A pseudospin-9/2 Bose gas with collision energies 6, 2, 2, 0, 1: bounds for all particle numbers

N bosons share the 10 states of a pseudospin f = 9/2, such as the lowest Landau level of a sphere with 9 vortices. With n_F the number of pairs of total spin F = 1, 3, 5, 7, 9,
H = 6 n₁ + 2 n₃ + 2 n₅ + n₉.
Bound the ground-state energy E_N for every N, and the energy per pair e = lim 2E_N/N².

Bounds are rounded outwards (lower ones down, upper ones up). Gaps and percentages come from the printed numbers.

The energy per pair is linear in the fractions x_F of pairs with each F, and any condensate bounds it from above. In one Zeeman state the x_F are squared Clebsch–Gordan coefficients, and the energies are about 1 for |9/2⟩, 0.5294 for |7/2⟩, 1.070 for |5/2⟩, 1.205 for |3/2⟩ and 1.859 for |1/2⟩. The lowest has x = (0, 0, 0, 8/17, 9/17) and the energy 9/17. Among all superpositions of two Zeeman states, the following have the two lowest interior minima. The state √p |9/2⟩ + √(1 − p) |3/2⟩ has p² + (2930/2431) (1 − p)² + (7/17) p(1 − p), which is at most 0.649 at p = 0.557. The state √p |9/2⟩ + √(1 − p) |5/2⟩ has p² + (1182/1105) (1 − p)² + (16/17) p(1 − p), which is at most 0.752 at p = 0.531. A search over all 10 amplitudes finds nothing below the best of these, so e ≤ 0.530, with x ≈ (0, 0, 0, 0.471, 0.529).

For k = 1, …, 9, the rank-k multipole's square, N + 2 Σ R_k(F) n_F with the 6j symbol R_k(F) = 10{9/2 9/2 F; 9/2 9/2 k}, isn't negative. So G_k = Σ R_k(F) x_F ≥ −1/(N − 1), which tends to 0. Minimizing over the x_F under such conditions bounds e from below. Start from e ≥ 0 at x₇ = 1, and each time impose the violated one that gains most.
1. G₂ = (58 x₁ + 23 x₃ − 19 x₅ − 32 x₇ + 36 x₉)/66 is −16/33 there. Imposing G₂ ≥ 0 gives e ≥ 0.470, at x₇ = 9/17 and x₉ = 8/17. In its place, G₃ (which was −0.26) would give 0.470.
All 9 now hold. As Σ x_F = 1,
6 x₁ + 2 x₃ + 2 x₅ + x₉ = 8/17 + (33/34) G₂ + (159/34) x₁ + (81/68) x₃ + (123/68) x₅,
so for every N, (8/17) N(N − 1) − (33/34) N ≤ 2E_N ≤ (9/17) N(N − 1).

Unrounded, the best condensate has, for k ≤ 8, G₁ ≈ 0.49, G₂ ≈ 0.061, G₃ ≈ 0.033, G₄ ≈ 0.19, G₅ ≈ 0.23, G₆ ≈ 0.14, G₇ ≈ 0.050, G₈ ≈ 0.010. With its energy rounded up to 0.530, the excess of 0.06 over 0.47 comes from the certificate's terms (multiplier times value in the unrounded state), led by (33/34)·0.0606 for G₂ (98%). The other 2% is rounding.

Any q of the bosons have at least the q-particle ground energy, so that energy per pair also bounds e. It can be taken for the plain H, or after subtracting the best multiples of the G_k.
q | levels | e ≥, plain | e ≥, with G_k | gap | time
2 | 5 | 0.000 | 0.470 | 7.5% | <1 ms
3 | 15 | 0.264 | 0.470 | 7.5% | 30 ms
4 | 43 | 0.352 | 0.470 | 7.5% | 60 ms
6 | 227 | 0.423 | 0.470 | 7.5% | 0.1 s
8 | 910 | 0.453 | 0.470 | 7.5% | 1 s
Gaps are shares of 73/55 − 0.530, the gain over the mean pair energy. So 0.470 ≤ e ≤ 0.530. With the energy capped at that upper bound, the linear program proves that the optimal condensate has x₁ ≤ 0.009 and a spin per boson, √(24.75 G₁), of 3.11 to 3.51.

At finite N, the bounds on E_N are:
N | ≥ (same certificate) | ≥ (linear program at this N) | ≤ (diagonalization) | ≤ (condensate)
5 | 2.2 | 2.2 | 4.0 | 5.3
6 | 4.1 | 4.1 | 6.4 | 8.0
8 | 9.2 | 9.2 | 12.8 | 14.9
9 | 12.5 | 12.5 | 16.7 | 19.1
12 | 25.2 | 25.2 | 31.8 | 35.0